Hydrogen in a hard sphere with an electric field and a magnetic field

In atomic units and without spin, H = ½(p + A)² − 1/r + 10z, with A = 5(−y, x, 0), in the continuum ball r < 1, with ψ = 0 at its wall. Enclose E, the lowest level with L_z = −1. Levels are counted within that sector.

Bounds are rounded outwards (lower ones and floors down, upper ones up). Gaps come from the printed numbers.

Split off U = 10z + 12.5(x² + y²), which is at least −10 in the ball. The rest, including 5L_z, separates, and local energies bound its first levels:
level | orbital | at least | with U = −10
1 | 2p | 3.22 | −6.78
2 | 3d | 9.96 | −0.04
3 | 4f | 17.89 | 7.89
4 | 3p | 22.47 | 12.47
5 | 5g | 27.03 | 17.03

Try f = r(1 − r)Y(1, −1), where Y(ℓ, m) are normalized spherical harmonics with Condon–Shortley signs.
  zY(1, −1) = r[(√5/5)Y(2, −1)], and ⟨r⟩ = 5/8.
  (x² + y²)Y(1, −1) = r²[(4/5)Y(1, −1) − (2√14/35)Y(3, −1)], and ⟨r²⟩ = 5/12.
With ⟨½p²⟩ = 21/2 and ⟨1/r⟩ = 7/4, E ≤ 10.5 − 1.75 − 5 + 25/6 ≤ 7.92, and the variance is 60.22. Temple's bound E ≥ ⟨H⟩ − variance/(ρ − ⟨H⟩) needs a floor ρ under level 2 but above ⟨H⟩, and −0.04 is too low.

To raise it, replace U by sU − 10(1 − s), so that every level rises with s. A floor ρ for one level then stays valid at larger s. There, each negative root of (H − ρ)v = μ(H − ρ)²v in a basis gives a floor ρ + 1/μ for one of the levels below (Lehmann). With 105 polynomials, and each s chosen beforehand from their Ritz values:
s | floor used | new floors, from level 1 | seconds, given the matrices
0.3 | 17.03 for level 5 | −2.81, 3.85, 11.83, 16.49 | 0.004
0.6 | 16.49 for level 4 | 0.90, 7.67, 15.73 | 0.003
1 | 15.73 for level 3 | 5.45, 12.67 | 0.003
With ρ = 12.67 as the floor for level 2, the single function f gives E ≥ 7.917 − 60.22/4.753 ≥ −5. Two orthogonal functions, each normalized, do better:
function | row of H | row of H² | coefficient
r(1 − r)Y(1, −1) | 7.917, 5.229 | 122.89, 312.60 | 5
r(1 − r)(r − 5/8)Y(1, −1) | 5.229, 29.405 | 312.60, 1487.89 | −1
That mixture has ⟨H⟩ ≈ 175.04/26 ≈ 6.732, ⟨H²⟩ ≈ 1434.14/26 ≈ 55.16 and variance 9.84, so 5.0 ≤ E ≤ 6.8.

Lehmann's lower bound is Temple's for the best mixture. Here it and Ritz's upper bound use polynomials in r, x, y and z that vanish at the wall, and Δ ≈ 7.22 is the distance to level 2.
degree | functions | Lehmann from 12.67 | Ritz | gap/Δ | seconds, given the matrices
2 | 1 | −5 | 8 | 1.8 | 0.002
3 | 3 | 5.11 | 6.01 | 0.12 | 0.002
4 | 6 | 5.16 | 5.57 | 0.057 | 0.003
5 | 10 | 5.441 | 5.466 | 0.0035 | 0.003
6 | 15 | 5.4480 | 5.4520 | 5.5e-4 | 0.003
8 | 28 | 5.450270 | 5.450307 | 5.1e-6 | 0.003
10 | 45 | 5.45029709 | 5.45029789 | 1.1e-7 | 0.004
The first floor, −0.04, is below E itself.

The best function has ⟨z⟩ ≈ −0.222 (f has 0) and ⟨x² + y²⟩ ≈ 0.243 (f has 0.333), and its largest weights are 0.83031 on Y(1, −1), 0.14645 on Y(2, −1), 0.02136 on Y(3, −1), 0.00176 on Y(4, −1) and 1.2e-4 on Y(5, −1) (uncertified).

Scaling the applied fields:
factor | steps in s | level 2's floor before | after | lower | upper
0.1 | 1 | 13.46 | 14.49 | 7.7487 | 7.7488
0.3 | 1 | 10.46 | 13.71 | 6.9505 | 6.9506
0.7 | 2 | 4.46 | 12.82 | 5.8927 | 5.8928
1 | 3 | −0.04 | 12.67 | 5.4502 | 5.4503
1.3 | 4 | −4.54 | 12.88 | 5.1755 | 5.1756